Is there a gap in a weighted Motzkin chain?

Each site of an infinite chain has the states |0⟩, |u⟩, |d⟩, and H = Σhᵢ, where hᵢ acts on 2 consecutive sites as P₁ + P₂ + P₃ + P₄, with orthogonal projectors on
P₁: |0u⟩ − 2|u0⟩
P₂: 2|d0⟩ − 3|0d⟩
P₃: |00⟩ − 4|ud⟩
P₄: |du⟩
Bound Δ, the infimum of the positive spectrum over all finite defects and domain walls between zero-energy states.

All bounds are rounded outwards (lower ones down, upper ones up). The percentage width comes from the printed bounds, as does the percentage after “at least”, which is rounded down.

The moves conserve the count N(u) − N(d). Up to period 3, the repeating patterns on which no term acts are u and d.

Upper bounds. H maps a finite defect in such patterns only to other shapes and positions of it, and any positive level among these is at least Δ (z is the Bloch phase per step, tried at ±1). A search of hundreds of defects for low levels gave these examples:
- …uuu 0 uuu… only hops, in steps of 1. On it 5H = 5 − 2z − 2z⁻¹. At z = 1 this is 1/5.
- …ddd 0 ddd… only hops, in steps of 1. On it 13H = 13 − 6z − 6z⁻¹. At z = 1 this is 1/13.

On 3 sites, h₁+h₂ splits the strings on which it acts into connected classes:
000 0ud u0d ud0: [[130,−260,0,−260], [−260,1261,−442,0], [0,−442,1649,−510], [−260,0,−510,1380]]/1105, characteristic polynomial 18785x⁴ − 75140x³ + 93265x² − 36250x + 16, eigenvalues 0.000442, 0.810, 1.19, 2.00
00u 0u0 u00 uud udu: [[22,−34,0,0,−20], [−34,85,−34,0,0], [0,−34,73,−20,0], [0,0,−20,80,0], [−20,0,0,0,165]]/85, characteristic polynomial (x − 1)(7225x⁴ − 28900x³ + 34969x² − 12138x + 256), eigenvalues 0.0225, 0.548, 1, 1.45, …
00d 0d0 udd d00 dud: [[166,−102,−52,0,0], [−102,221,0,−102,0], [−52,0,208,0,0], [0,−102,0,81,−52], [0,0,0,−52,429]]/221, eigenvalues 0.0178, 0.502, 1, 1.50, …
0uu u0u uu0: [[1,−2,0], [−2,5,−2], [0,−2,4]]/5, eigenvalues 0, 3/5, 7/5
0du d0u du0: [[110,−30,0], [−30,33,−26], [0,−26,117]]/65, characteristic polynomial (x − 2)(65x² − 130x + 29), eigenvalues (65 − 6√65)/65, (65 + 6√65)/65, 2
0dd d0d dd0: [[9,−6,0], [−6,13,−6], [0,−6,4]]/13, eigenvalues 0, 7/13, 19/13
duu (and 1 more with this spectrum): 1

Lower bounds. Let εₘ be the least nonzero level of m consecutive terms with open ends. Terms more than 1 apart commute, so their products are ≥ 0, and ‖h‖ ≤ 1. Squaring the block and adding its translates, as Knabe did, then gives Δ ≥ (mεₘ − 1)/(m − 1), which no length below makes positive. More flexibly, a semidefinite program makes Σᵢⱼhᵢhⱼ/(m − |i − j|) − γΣhᵢ/m + Y⊗1 − 1⊗Y ≥ 0 on the block, where Y acts on the excited states of m − 1 terms, within each class of strings that they connect. Over all translates Y cancels and only distant products are missing, so H² ≥ γH and Δ ≥ γ.
m | largest matrix | εₘ ≥ | in the class of | unknowns in Y | γ | seconds
2 | 5 | 0.000441 | 000 | 4 | fails (≈ −0.96) | 0.03
3 | 12 | 0.00305 | 0000 | 54 | fails (≈ −0.062) | 0.05
4 | 30 | 0.00651 | 00000 | 371 | 0.00666 | 0.2
5 | 76 | 0.0101 | 000000 | 2625 | 0.0259 | 7
6 | 196 | 0.0138 | 0000000 | – | not run | 0.2

What mattered at m = 4. Each version of that inequality is limited by a worst block state (uncertified), whose products at distance 0, 1, … add up to about the best γ, in units of its energy. With Y = 0 it has 2, 11, 48, 39% of its energy on successive terms, whereas Y forces equal shares.
version | % of its energy in the leading parts of h | products by distance | γ
Y = 0 | P₃: 50, P₄: 48, P₂: 2 | 1.000, −1.311, ≈0, ≈0 | none
no products beyond distance 1 | P₄: 41, P₃: 30, P₂: 21, P₁: 8 | 1.000, −1.315 | none
full | P₄: 47, P₃: 30, P₂: 18, P₁: 5 | 1.0000, −1.1964, 0.1864, 0.0166 | 0.00666

So 0.0259 ≤ Δ ≤ 1/13, a width of 66% of the upper bound. The level ε₆ ≤ 0.0139, with 6, 19, 25, 26, 19, 5% of its energy on successive terms, lies at least 46% below Δ: the ends put it inside the bulk gap.